Li₃H⁹⁺ as a triangle with a tail: a lower bound from the local energy, built term by term

An electron moves around these fixed nuclei, with positions (x, y, z) in bohr:
  1: charge 1 at (0.093, 0, 0)
  2: charge 3 at (−0.253, 0.2, 0)
  3: charge 3 at (−0.253, −0.2, 0)
  4: charge 3 at (0.502, 0, 0)
E is the ground-state energy. In atomic units, without the constant repulsion between the nuclei, H = −∇²/2 + V, where V is the sum over the nuclei of −(charge)/(distance from the nucleus). Write Δ for ∇².
A variational calculation with many Gaussians gives E ≈ −19.246 (computed). The task is to prove a lower bound without a basis set.

Terms that are alike share a coefficient, and are written as sums:
  Σ is over all the nuclei
  Σ_A is over nucleus 1
  Σ_B is over nuclei 2 and 3
  Σ_C is over nucleus 4
  Σ_K is over the pairs (1, 2) and (1, 3), 0.40 apart
  Σ_L is over the pair (1, 4), 0.41 apart
  Σ_M is over the pair (2, 3), 0.40 apart
  Σ_T is over the triple (1, 2, 3)
Inside a sum, a, b and d are the electron's distances from the first, second and third nucleus. So |∇a| = 1 and Δa = 2/a, and c = ∇a·∇b is the cosine of the angle between the directions to the two nuclei. Also r² = x² + y² + z².

The local energy of φ = exp(−S) is
  W = Hφ/φ = V + ΔS/2 − |∇S|²/2.
For any state ψ, integration by parts gives ⟨ψ|H − W|ψ⟩ = ∫|∇ψ − ψ∇φ/φ|²/2 ≥ 0, so E ≥ inf W (Barta's inequality). Here S must be finite inside the region. It may have cusps, but no kink across a surface, which would add a delta function to W. W is concave in the coefficients of S, so optimizing them is a convex problem with one constraint for each configuration, and only a few constraints are active. Adding a multiple of f to S changes W at the rate Δf/2 − ∇S·∇f. It can raise the best bound by at most its coefficient times the sum of these rates, weighted by the active constraints' Lagrange multipliers. Limits are for ε → 0⁺. Where W diverges, the constraint is that its leading coefficient is not negative, and the rates are those of that coefficient. The rates use the printed coefficients. Multipliers and optimized values are only computed. The multipliers add up to 1, apart from those where W diverges, and negligible ones are left out. “Proved” means that W ≥ the bound was verified for all configurations by interval arithmetic on boxes, with 1/r as a coordinate far away, and with each pole bounded through its coefficient. Proved bounds are rounded down, and the gaps and their percentages come from the bounds and E as printed.

Start with S = α Σ_A(a) + β Σ_B(a) + γ Σ_C(a), a product of orbitals on all the nuclei. W's poles at the nuclei must not be negative, so α ≥ 1, β ≥ 3 and γ ≥ 3. But far away all the ∇a are parallel, so |∇S|² tends to at least 100, and the best bound is only −50. S needs each cusp only near its own nucleus.

Each new term comes from a scan of simple ones, with additive constants sized from the variational calculation. Every candidate in turn is added, with all the coefficients roughly optimized, and one is picked by how close its bound comes to the computed E, with a penalty for a long formula. The other candidates shown are sampled afterwards, favouring those that gain, but leaving out any that beat it or nearly tie. Pairs of the candidates shown are tried too, though some may be skipped. A pair is kept only if it looks clearly better than those tried that include the term picked and have no tiny coefficient. The search also tries dropping a term that it added earlier, or changing any additive constant in it. These tries are reported only when they are adopted.

Round 1. About 300 candidates are tried for a term δf, including these:
  f = ln(Σ_A(exp(−3a)) + 1.5 Σ_B(exp(−3a)) + Σ_C(exp(−3a))).
  f = Σ_M(1/(0.3 + ab)), Δf = Σ_M(−2a/(b(0.3 + ab)²) − 2b/(a(0.3 + ab)²) − 2c/(0.3 + ab)² + 2a²/(0.3 + ab)³ + 2b²/(0.3 + ab)³ + 4abc/(0.3 + ab)³).
  f = Σ_L(a/(0.3 + b)), Δf = Σ_L(2/(a(0.3 + b)) − 2a/(b(0.3 + b)²) − 2c/(0.3 + b)² + 2a/(0.3 + b)³).
  f = Σ_L((a − b)⁴), Δf = Σ_L(8(a − b)³/a − 8(a − b)³/b + 24(1 − c)(a − b)²).
  f = ln(Σ_A(exp(−3a)) + Σ_B(exp(−3a)) + 0.5 Σ_C(exp(−3a))).
With all the coefficients optimized again:
  f | best δ | bound
  ln(Σ_A(exp(−3a)) + 1.5 Σ_B(exp(−3a)) + Σ_C(exp(−3a))) | −1.3 | −20.0
  Σ_M(1/(0.3 + ab)) | −0.76 | −34.8
  Σ_L(a/(0.3 + b)) | −1.3 | −41.5
  Σ_L((a − b)⁴) | −5.9 | −33.5
  ln(Σ_A(exp(−3a)) + Σ_B(exp(−3a)) + 0.5 Σ_C(exp(−3a))) | −1.4 | −20.3
Keep ln(Σ_A(exp(−3a)) + 1.5 Σ_B(exp(−3a)) + Σ_C(exp(−3a))), so that S = α Σ_A(a) + β Σ_B(a) + γ Σ_C(a) + δ ln(Σ_A(exp(−3a)) + 1.5 Σ_B(exp(−3a)) + Σ_C(exp(−3a))).
With δ = −1.29, γ = 0.65, β = 0.76 and α = −0.51, E ≥ −19.99 is proved, which leaves a gap of 0.74 to the computed E.
At the optimum, the active constraints are:
  (1) (−0.145, 0.001, 0.207), 0.31 from nuclei 2 and 3: multiplier 0.54
  (2) (−0.33, 0.35, 0), 0.17 from nucleus 2: multiplier 0.3
  (3) (0.62, 0, 0), 0.12 from nucleus 4: multiplier 0.08
  (4) (−0.09, 0, 0), 0.18 from nucleus 1: multiplier 0.08

Round 2. About 230 candidates are tried for a term ηf, including these:
  f = (x³ − 3xy²)/(0.3 + r²)³, Δf = −54x³/(0.3 + r²)⁴ + 162xy²/(0.3 + r²)⁴ + 48r²x³/(0.3 + r²)⁵ − 144r²xy²/(0.3 + r²)⁵.
  f = ln(0.3 + r²), Δf = 6/(0.3 + r²) − 4r²/(0.3 + r²)².
  f = ln(Σ(1/(0.5 + a²))), for which, with m for the sum, ∇m = Σ((−2a/(0.5 + a²)²)∇a), Δm = Σ(8a²/(0.5 + a²)³ − 6/(0.5 + a²)²) and Δf = Δm/m − |∇m|²/m².
  f = ln(Σ_A(exp(−3a)) + 0.03 Σ_B(exp(−3a)) + Σ_C(exp(−3a))).
  f = √(0.1 + r²), Δf = 3/√(0.1 + r²) − r²/((0.1 + r²)√(0.1 + r²)).
  f = ln(Σ_A(exp(−2.5a)) + 0.03 Σ_B(exp(−2.5a)) + Σ_C(exp(−2.5a))).
With all the coefficients optimized again:
  f | rates at (1), (2), (3), (4) | weighted sum | best η | bound
  (x³ − 3xy²)/(0.3 + r²)³ | 2.9, −24, −12, 1.3 | −6.5 | −0.0041 | −19.95
  ln(0.3 + r²) | 3.7, −5.1, −7.2, 10 | 0.69 | 0.72 | −19.85
  ln(Σ(1/(0.5 + a²))) | −1.6, 1.9, 1.9, −4.3 | −0.49 | −0.39 | −19.85
  ln(Σ_A(exp(−3a)) + 0.03 Σ_B(exp(−3a)) + Σ_C(exp(−3a))) | −2.7, 8.5, −4.5, −16 | −0.55 | −0.062 | −19.95
  √(0.1 + r²) | 1.6, −2.2, −3.3, 4.7 | 0.32 | 1.7 | −19.70
  ln(Σ_A(exp(−2.5a)) + 0.03 Σ_B(exp(−2.5a)) + Σ_C(exp(−2.5a))) | −2.3, 7.1, −3.1, −13 | −0.4 | −0.089 | −19.95
Keep √(0.1 + r²), so that S = α Σ_A(a) + β Σ_B(a) + γ Σ_C(a) + δ ln(Σ_A(exp(−3a)) + 1.5 Σ_B(exp(−3a)) + Σ_C(exp(−3a))) + η√(0.1 + r²).
With η = 1.7, δ = −1.58, γ = 0.02, β = 0.14 and α = −1.15, E ≥ −19.72 is proved, which leaves a gap of 0.47.
At the optimum, the active constraints are:
  (1) (−0.29, 0, 0.27), 0.34 from nuclei 2 and 3: multiplier 0.81
  (2) (−0.11, 0.15, 0), 0.15 from nucleus 2: multiplier 0.13
  (3) (0.56, 0, 0), 0.058 from nucleus 4: multiplier 0.04
  (4) (0.36, 0, 0), 0.14 from nucleus 4: multiplier 0.02
  (5) (0.093 + ε, 0, 0), on nucleus 1: εW → α − 1.37δ − 1 (to three digits), multiplier 0.47

Round 3. About 220 candidates are tried for a term ζf, including these:
  f = Σ_C(1/(0.03 + a²)), Δf = Σ_C(8a²/(0.03 + a²)³ − 6/(0.03 + a²)²).
  f = ln(Σ_A(exp(−2.5a)) + Σ_B(exp(−2.5a)) + 0.2 Σ_C(exp(−2.5a))).
  f = Σ_M(ab/(a + b)), Δf = Σ_M(2a/(b(a + b)) + 2b/(a(a + b)) + 2c/(a + b) − 2a(2 + c)/(a + b)² − 2b(2 + c)/(a + b)² + 4ab(1 + c)/(a + b)³).
  f = x²y²/(0.3 + r²)², Δf = 2x²/(0.3 + r²)² + 2y²/(0.3 + r²)² − 44x²y²/(0.3 + r²)³ + 24r²x²y²/(0.3 + r²)⁴.
  f = Σ_K(ln(0.3 + (a − b)²)), Δf = Σ_K(4(a − b)/(a(0.3 + (a − b)²)) − 4(a − b)/(b(0.3 + (a − b)²)) + 4(1 − c)/(0.3 + (a − b)²) + 8(a − b)²(c − 1)/(0.3 + (a − b)²)²).
  f = Σ_A(ln(0.3 + a²)), Δf = Σ_A(6/(0.3 + a²) − 4a²/(0.3 + a²)²).
  f = Σ_L(ln(0.3 + (a − b)²)), Δf = Σ_L(4(a − b)/(a(0.3 + (a − b)²)) − 4(a − b)/(b(0.3 + (a − b)²)) + 4(1 − c)/(0.3 + (a − b)²) + 8(a − b)²(c − 1)/(0.3 + (a − b)²)²).
With all the coefficients optimized again:
  f | rates at (1), (2), (3), (4), (5) | weighted sum | best ζ | bound
  Σ_C(1/(0.03 + a²)) | 9.8, −6.7, −1800, −670, 0 | −78 | −0.00013 | −19.69
  ln(Σ_A(exp(−2.5a)) + Σ_B(exp(−2.5a)) + 0.2 Σ_C(exp(−2.5a))) | 2.7, −7.3, −0.22, −5.0, −1.4 | 0.47 | 0.24 | −19.64
  Σ_M(ab/(a + b)) | −0.69, 1.7, −2.0, 0.22, 0 | −0.41 | −0.13 | −19.67
  x²y²/(0.3 + r²)² | 0.40, 0.20, 0.83, 0.70, 0 | 0.40 | 0.21 | −19.62
  Σ_K(ln(0.3 + (a − b)²)) | 3.5, 13, −2.6, −7.2, −3.5 | 2.6 | 0.025 | −19.67
  Σ_A(ln(0.3 + a²)) | −2.0, 8.4, −5.5, 5.6, 0 | −0.64 | −0.28 | −19.59
  Σ_L(ln(0.3 + (a − b)²)) | −0.13, −2.7, −26, 7.2, −1.8 | −2.2 | −0.035 | −19.64
Keep Σ_A(ln(0.3 + a²)), so that S = α Σ_A(a) + β Σ_B(a) + γ Σ_C(a) + δ ln(Σ_A(exp(−3a)) + 1.5 Σ_B(exp(−3a)) + Σ_C(exp(−3a))) + η√(0.1 + r²) + ζ Σ_A(ln(0.3 + a²)).
With ζ = −0.28, η = 2.3, δ = −1.55, γ = 0.12, β = 0.14 and α = −1.115, E ≥ −19.6 is proved, which leaves a gap of 0.35.
At the optimum, the active constraints are:
  (1) (−0.1, 0.24, 0), 0.16 from nucleus 2: multiplier 0.45
  (2) (−0.54, 0, 0), 0.35 from nuclei 2 and 3: multiplier 0.36
  (3) (−0.42, 0, 0.25), 0.36 from nuclei 2 and 3: multiplier 0.1
  (4) (0.32, 0, 0), 0.18 from nucleus 4: multiplier 0.07
  (5) (0.63, 0, 0), 0.13 from nucleus 4: multiplier 0.02
  (6) (0.093 + ε, 0, 0), on nucleus 1: εW → α − 1.37δ − 1 (to three digits), multiplier 0.16

Round 4. About 210 candidates are tried for a term κf, including these:
  f = (x³ − 3xy²)/(0.1 + r²)³, Δf = −54x³/(0.1 + r²)⁴ + 162xy²/(0.1 + r²)⁴ + 48r²x³/(0.1 + r²)⁵ − 144r²xy²/(0.1 + r²)⁵.
  f = ln(Σ_A(exp(−4a)) + 0.5 Σ_B(exp(−4a)) + Σ_C(exp(−4a))).
  f = ln(2 Σ_A(exp(−6a)) + Σ_B(exp(−6a)) + Σ_C(exp(−6a))).
  f = ln(Σ_A(exp(−4a)) + 0.2 Σ_B(exp(−4a)) + Σ_C(exp(−4a))).
With all the coefficients optimized again:
  f | rates at (1), (2), (3), (4), (5), (6) | weighted sum | best κ | bound
  (x³ − 3xy²)/(0.1 + r²)³ | −320, 28, 26, −290, −0.50, 0 | −150 | −0.00045 | −19.54
  ln(Σ_A(exp(−4a)) + 0.5 Σ_B(exp(−4a)) + Σ_C(exp(−4a))) | −4.4, 8.3, 8.2, −11, −4.7, −2.9 | 0.5 | 0.12 | −19.54
  ln(2 Σ_A(exp(−6a)) + Σ_B(exp(−6a)) + Σ_C(exp(−6a))) | −4.2, 13, 13, −8.9, −8.4, −5.3 | 2.5 | 0.083 | −19.43
  ln(Σ_A(exp(−4a)) + 0.2 Σ_B(exp(−4a)) + Σ_C(exp(−4a))) | −5.5, 9.6, 9.1, −12, −5.2, −3.1 | 0.45 | 0.046 | −19.57
Keep ln(2 Σ_A(exp(−6a)) + Σ_B(exp(−6a)) + Σ_C(exp(−6a))), so that S = α Σ_A(a) + β Σ_B(a) + γ Σ_C(a) + δ ln(Σ_A(exp(−3a)) + 1.5 Σ_B(exp(−3a)) + Σ_C(exp(−3a))) + η√(0.1 + r²) + ζ Σ_A(ln(0.3 + a²)) + κ ln(2 Σ_A(exp(−6a)) + Σ_B(exp(−6a)) + Σ_C(exp(−6a))).
With κ = 0.08, ζ = −0.32, η = 2.4, δ = −1.83, γ = −0.04, β = −0.063 and α = −1.01, E ≥ −19.435 is proved, which leaves a gap of 0.19.
At the optimum, the active constraints are:
  (1) (−0.31, 0.09, 0.2), 0.24 from nucleus 2: multiplier 0.63
  (2) (0.03, 0.31, 0), 0.30 from nucleus 2: multiplier 0.21
  (3) (0.01, 0, 0), 0.083 from nucleus 1: multiplier 0.07
  (4) (0.52, 0, 0.07), 0.072 from nucleus 4: multiplier 0.06
  (5) (−1/ε, 0.2/ε, 0), far away: multiplier 0.03

Round 5. About 200 candidates are tried for a term νf, including these:
  f = Σ_K(1/(0.1 + ab)), Δf = Σ_K(−2a/(b(0.1 + ab)²) − 2b/(a(0.1 + ab)²) − 2c/(0.1 + ab)² + 2a²/(0.1 + ab)³ + 2b²/(0.1 + ab)³ + 4abc/(0.1 + ab)³).
  f = ln(Σ_A(exp(−4a)) + 0.03 Σ_B(exp(−4a)) + Σ_C(exp(−4a))).
  f = ln(Σ(a)), for which, with m for the sum, ∇m = Σ((1)∇a), Δm = Σ(2/a) and Δf = Δm/m − |∇m|²/m².
  f = Σ_M(1/(a + b)), Δf = Σ_M(−2/(a(a + b)²) − 2/(b(a + b)²) + 4(1 + c)/(a + b)³).
  f = Σ_C(a²/(1 + a)), Δf = Σ_C(6/(1 + a) − 6a/(1 + a)² + 2a²/(1 + a)³).
  f = x²/√(0.1 + r²), Δf = −7x²/((0.1 + r²)√(0.1 + r²)) + 3r²x²/((0.1 + r²)²√(0.1 + r²)) + 2/√(0.1 + r²).
  f = Σ_K(ln(0.03 + (a − b)²)), Δf = Σ_K(4(a − b)/(a(0.03 + (a − b)²)) − 4(a − b)/(b(0.03 + (a − b)²)) + 4(1 − c)/(0.03 + (a − b)²) + 8(a − b)²(c − 1)/(0.03 + (a − b)²)²).
With all the coefficients optimized again:
  f | rates at (1), (2), (3), (4), (5) | weighted sum | best ν | bound
  Σ_K(1/(0.1 + ab)) | 49, 49, −390, 43, 0 | 16 | 0.0023 | −19.396
  ln(Σ_A(exp(−4a)) + 0.03 Σ_B(exp(−4a)) + Σ_C(exp(−4a))) | 4.5, −1.5, −45, −30, 25 | −1.7 | −0.012 | −19.422
  ln(Σ(a)) | −2.02, −1.20, 16.6, 0.945, 0 | −0.31 | −0.033 | −19.424
  Σ_M(1/(a + b)) | 7.4, 7.6, −0.67, 2.5, 0 | 6.4 | 0.0044 | −19.405
  Σ_C(a²/(1 + a)) | −0.85, 1.3, 2.1, 2.1, −6.2 | −0.18 | −0.056 | −19.425
  x²/√(0.1 + r²) | −1.3, 2.0, 3.1, −4.3, −6.0 | −0.62 | −0.0090 | −19.427
  Σ_K(ln(0.03 + (a − b)²)) | −9.9, 39, −150, −7.3, 0 | −9.0 | −0.00047 | −19.427
Keep Σ_K(1/(0.1 + ab)), so that S = α Σ_A(a) + β Σ_B(a) + γ Σ_C(a) + δ ln(Σ_A(exp(−3a)) + 1.5 Σ_B(exp(−3a)) + Σ_C(exp(−3a))) + η√(0.1 + r²) + ζ Σ_A(ln(0.3 + a²)) + κ ln(2 Σ_A(exp(−6a)) + Σ_B(exp(−6a)) + Σ_C(exp(−6a))) + ν Σ_K(1/(0.1 + ab)).
With ν = 0.0023, κ = 0.086, ζ = −0.31, η = 2.17, δ = −1.84, γ = −0.025, β = −0.027 and α = −0.866, E ≥ −19.401 is proved, which leaves a gap of 0.16.
At the optimum, the active constraints with the largest multipliers, apart from those where W diverges, are:
  (1) (−0.11, 0, 0.37), 0.42 from nucleus 1: multiplier 0.51
  (2) (−0.286, 0.101, 0.178), 0.21 from nucleus 2: multiplier 0.27
  (3) (−0.175, 0.214, 0), 0.079 from nucleus 2: multiplier 0.11
  (4) (0.01, 0, 0), 0.083 from nucleus 1: multiplier 0.05

Round 6. About 200 candidates are tried for a term τf, including these:
  f = Σ_A(1/(0.03 + a²)), Δf = Σ_A(8a²/(0.03 + a²)³ − 6/(0.03 + a²)²).
  f = Σ_A(a²/(1 + a)), Δf = Σ_A(6/(1 + a) − 6a/(1 + a)² + 2a²/(1 + a)³).
  f = Σ_T(1/(a + b + d)).
  f = Σ_A(1/(0.3 + a²)), Δf = Σ_A(8a²/(0.3 + a²)³ − 6/(0.3 + a²)²).
  f = Σ_L(a/(1 + b)), Δf = Σ_L(2/(a(1 + b)) − 2a/(b(1 + b)²) − 2c/(1 + b)² + 2a/(1 + b)³).
  f = x²y²/(0.3 + r²)².
With all the coefficients optimized again:
  f | best τ | bound
  Σ_A(1/(0.03 + a²)) | no gain (meaning under about 1% of what is left to gain)
  Σ_A(a²/(1 + a)) | no gain
  Σ_T(1/(a + b + d)) | no gain
  Σ_A(1/(0.3 + a²)) | 0.025 | −19.360
  Σ_L(a/(1 + b)) | −0.17 | −19.380
  x²y²/(0.3 + r²)² | 0.10 | −19.390
Keep Σ_A(1/(0.3 + a²)), so that S = α Σ_A(a) + β Σ_B(a) + γ Σ_C(a) + δ ln(Σ_A(exp(−3a)) + 1.5 Σ_B(exp(−3a)) + Σ_C(exp(−3a))) + η√(0.1 + r²) + ζ Σ_A(ln(0.3 + a²)) + κ ln(2 Σ_A(exp(−6a)) + Σ_B(exp(−6a)) + Σ_C(exp(−6a))) + ν Σ_K(1/(0.1 + ab)) + τ Σ_A(1/(0.3 + a²)).
With τ = 0.025, ν = 0.0025, κ = 0.09, ζ = −0.24, η = 2.14, δ = −1.875, γ = −0.08, β = −0.067 and α = −0.824, E ≥ −19.362 is proved, which leaves a gap of 0.12.

In all, S = −0.824 Σ_A(a) − 0.067 Σ_B(a) − 0.08 Σ_C(a) − 1.875 ln(Σ_A(exp(−3a)) + 1.5 Σ_B(exp(−3a)) + Σ_C(exp(−3a))) + 2.14√(0.1 + r²) − 0.24 Σ_A(ln(0.3 + a²)) + 0.09 ln(2 Σ_A(exp(−6a)) + Σ_B(exp(−6a)) + Σ_C(exp(−6a))) + 0.0025 Σ_K(1/(0.1 + ab)) + 0.025 Σ_A(1/(0.3 + a²))
gives E ≥ −19.362. The gap is 0.60% of the binding energy, −E.